H₂⁺ at a bond length of 2 in a spheroidal cavity: finding a lower bound with a short, complete proof

An electron moves around two fixed nuclei on the z axis: A, of charge 1, at z = −1, and B, of charge 1, at z = 1. Its distances are a from A and b from B. A hard wall confines it to a + b ≤ 8. E is the ground-state energy. In atomic units, without the constant Coulomb energy between A and B,
  H = −∇²/2 + V, with V = −1/a − 1/b.
A large variational calculation gives a computed E, which guides the searches but is not used in the proofs. The task is to prove a lower bound without a basis set, and to find an upper bound.

Use the prolate spheroidal coordinates λ = (a + b)/2 and μ = (a − b)/2, and let p = λ² − μ², so that 1 ≤ λ ≤ 4, −1 ≤ μ ≤ 1 and V = −2λ/p. The lowest state is unique and has no nodes, so it is a function of λ and μ that is even in μ. With Δ = ∇²,
  |∇λ|² = (λ² − 1)/p, |∇μ|² = (1 − μ²)/p, ∇λ·∇μ = 0, Δλ = 2λ/p, Δμ = −2μ/p.

The local energy of φ = exp(−S) is
  W = Hφ/φ = V + ΔS/2 − |∇S|²/2.
For any state ψ of this form, integration by parts gives ⟨ψ|H − W|ψ⟩ = ∫|∇ψ − ψ∇φ/φ|²/2 ≥ 0, so E ≥ inf W (Barta's inequality). Here S must be finite inside the region. It may have cusps, but no kink across a surface, which would add a delta function to W. To be checked by hand, the proof must be short, so allow at most 25 terms in the numerator of W minus a constant, as one fraction in λ and μ. Limits are for ε → 0⁺. Proved bounds are rounded outwards.

A beam search adds simple terms to S one at a time, within that limit, with constants sized from the variational calculation. At each step it keeps up to three forms of S, judged by their gap to the computed E and the length of the numerator, and in all it tries about 90. The steps below retrace the start of the winning form, and show in hindsight that all but the last fall short of the final bound. Each new term is compared with others that are picked afterwards, from those that do clearly worse, or from the best few of those that are too long for the search.

Start with S = αλ + β ln(4 − λ), for which
  W = (α − 2)λ/p − βλ/(p(4 − λ)) − β(λ² − 1)/(2p(4 − λ)²) − (α − β/(4 − λ))²(λ² − 1)/(2p).
A search over simple configurations finds a few that bound inf W from above.
  At λ = 1, μ = 1 − ε (at B), εW tends to C₁ = α/2 − β/6 − 1, which must not be negative.
  At λ = 3.5, μ = 1 (on the axis, 2.5 from B), W is W₁ = −α²/2 + 2αβ − 2β² + 14α/45 − 118β/45 − 28/45.
So inf W ≤ W₁ + 12C₁/5 = −α²/2 + 2αβ − 2β² + 68α/45 − 136β/45 − 136/45 = −3808/2025 − (45α − 90β − 68)²/4050. Whatever the coefficients, that is at most −1.88.

Some candidates for a term γf, with all the coefficients optimized (computed):
  f | terms in the numerator | best γ | inf W
  1/(3 + μ) + 1/(3 − μ) | 28 | −4.7 | −1.16
  μ² | 11 | −0.38 | −1.13
  1/λ | 12 | no gain (meaning under about 1% of what is left to gain)
  ln(λ² + μ²) | 22 | −0.52 | −1.55
The winning form has f = μ², for which Δf = 2(1 − 3μ²)/p, so that S = αλ + β ln(4 − λ) + γμ² and
  W = γ(1 − μ²)/p + (α − 2)λ/p − 2γμ²/p − 2γ²μ²(1 − μ²)/p − βλ/(p(4 − λ)) − β(λ² − 1)/(2p(4 − λ)²) − (α − β/(4 − λ))²(λ² − 1)/(2p).
A search over simple configurations finds a few that bound inf W from above.
  At λ = 1.5, μ = 2/3 (0.83 from B), W is W₁ = −9α²/26 + 18αβ/65 − 18β²/325 − 32γ²/117 + 54α/65 − 126β/325 − 12γ/65 − 108/65.
  At λ = 3, μ = 1 (on the axis, 2.0 from B), W is W₂ = −α²/2 + αβ − β²/2 + 3α/8 − 7β/8 − γ/4 − 3/4.
  At λ = 1, μ = 2/3 (between A and B, 0.33 from B), W is W₃ = −8γ²/9 + 9α/5 − 3β/5 − 3γ/5 − 18/5.
So inf W ≤ 3W₁/4 + W₂/8 + W₃/8 = −67α²/208 + 173αβ/520 − 541β²/5200 − 37γ²/117 + 3723α/4160 − 9883β/20800 − 509γ/2080 − 3723/2080, which is concave. Whatever the coefficients, that is at most −1.118.

Some candidates for a term δf, with all the coefficients optimized (computed):
  f | terms in the numerator | best δ | inf W
  μ²/(0.5 + μ²) | 31 | −0.031 | −1.118
  μ⁶ | 23 | 0.014 | −1.117
  μ⁴ | 17 | 0.028 | −1.110
The winning form has f = μ⁴, for which Δf = 4(3μ² − 5μ⁴)/p, so that S = αλ + β ln(4 − λ) + γμ² + δμ⁴.
The winning form has one more term, λ⁴, which raises inf W to about −1.0995 (computed). But no short proof is found beyond this step, so stop here.
This step's optimum has α ≈ 1.23, β ≈ −0.302, γ ≈ −0.406 and δ ≈ 0.0282. To leave room to round the coefficients, aim for E ≥ −1.112.

Round the coefficients to fractions one at a time, optimizing the rest again. Repeat with larger denominators, and keep the shortest proof found. With S = 1.225λ − 0.3 ln(4 − λ) − 0.41μ² + 0.03μ⁴,
  p(V + 1.112) = 1.112λ² − 2λ − 1.112μ²
  pΔS/2 = 1.225λ + 0.3λ/(4 − λ) + 0.15(λ² − 1)/(4 − λ)² − 0.41 + 1.41μ² − 0.3μ⁴
  p|∇S|²/2 = 0.5(1.225 + 0.3/(4 − λ))²(λ² − 1) + 0.5(1 − μ²)(0.12μ³ − 0.82μ)²
The variables separate, as p(W + 1.112) = F + G with
  F = −0.775λ + 1.112λ² + 0.3λ/(4 − λ) + 0.15(λ² − 1)/(4 − λ)² − 0.5(1.225 + 0.3/(4 − λ))²(λ² − 1)
  G = −0.41 − 0.0382μ² + 0.1346μ⁴ − 0.1056μ⁶ + 0.0072μ⁸
Numerically, F is lowest near λ = 1.34, at 0.4143, and G near μ = 0.42, at −0.4131. As p > 0, it is enough to prove F ≥ 0.414 and G ≥ −0.414.
Clearing the denominators of F,
  N = 16000(4 − λ)²(F − 0.414) = 107936 − 228128λ + 170533λ² − 52816λ³ + 5787λ⁴
Put λ = 1 + 3v, with 0 ≤ v ≤ 1. Then
  N = 3312 − 67086v + 421263v² − 801036v³ + 468747v⁴
    Its terms come closest to cancelling near v = 0.74, so try simple squares, including some that are small there, and choose among them by linear programming:
    = 327(3 − 31v + 36v²)² + 233(2 − 19v + 24v²)²/3 + 13(1 − v)²(2 − 3v)² + 19(1 − 8v)²/3 + 4v² + 50v³ + 102v⁴
Clearing the denominators of G,
  M = 5000(0.414 + G) = 20 − 191μ² + 673μ⁴ − 528μ⁶ + 36μ⁸
Using the symmetry, take 0 ≤ μ ≤ 1. Then
  M = 19(1 − 5μ² + 4μ⁴)² + (1 + 36μ⁴ + 268μ⁶)(1 − μ²) + 10μ⁴
In the final forms, every term is a product of squares and of factors that are nonnegative in the allowed ranges, so W ≥ −1.112 everywhere, and E ≥ −1.112.

For an upper bound, try ψ = P, with P equal to (4 − λ) times a polynomial. With the parameters optimized (computed), a constant polynomial gives −0.8152. Add up to three more terms, one at a time, for as long as each closes at least 5% of the gap to the computed E and leaves the working short.
For the first of them, seven candidates are tried. The best, and a few of those that do clearly worse, would give:
  λ³: −0.9227
  λ: −1.0115
  λμ²: −0.8224
Keep λ.
The other six are tried for the next term, and are listed in the same way:
  λ³: −1.0605
  λ²: −1.0664
  μ²: −1.0239
Keep λ².
The other five are tried for the next term, and are listed in the same way:
  μ⁴: −1.0782
  λ²μ²: −1.0685
  μ²: −1.0808
  λ³: −1.0721
Keep μ².

Take S = 0 and P = (35 − 20λ + 3λ² + 4μ²)(4 − λ). By the variational principle E ≤ ⟨WP² + |∇P|²/2⟩/⟨P²⟩, where ⟨X⟩ is the mean of X over the allowed region. Here
  W = V + ΔS/2 − |∇S|²/2 = −2λ/p
  P² = 19600 − 32200λ + 22185λ² + 4480μ² − 8200λ³ − 4800λμ² + 1714λ⁴ + 1944λ²μ² + 256μ⁴ − 192λ⁵ − 352λ³μ² − 128λμ⁴ + 9λ⁶ + 24λ⁴μ² + 16λ²μ⁴
  |∇P|²/2 = −(13225 − 14720λ − 7059λ² − 104μ² + 13568λ³ − 6085λ⁴ − 912λ²μ² + 1040μ⁴ + 1152λ⁵ + 512λ³μ² − 512λμ⁴ − 81λ⁶ − 72λ⁴μ² + 48λ²μ⁴)/(2p)
The volume element is proportional to λ² − μ², with μ from 0 to 1 and λ from 1 to 4. Every integrand is then a polynomial.
With the exact means, ⟨P²⟩ ≈ 116.609 and ⟨WP² + |∇P|²/2⟩ ≈ −125.971, which proves E ≤ −1.0802.

Together, −1.112 ≤ E ≤ −1.0802, a window of 0.0318.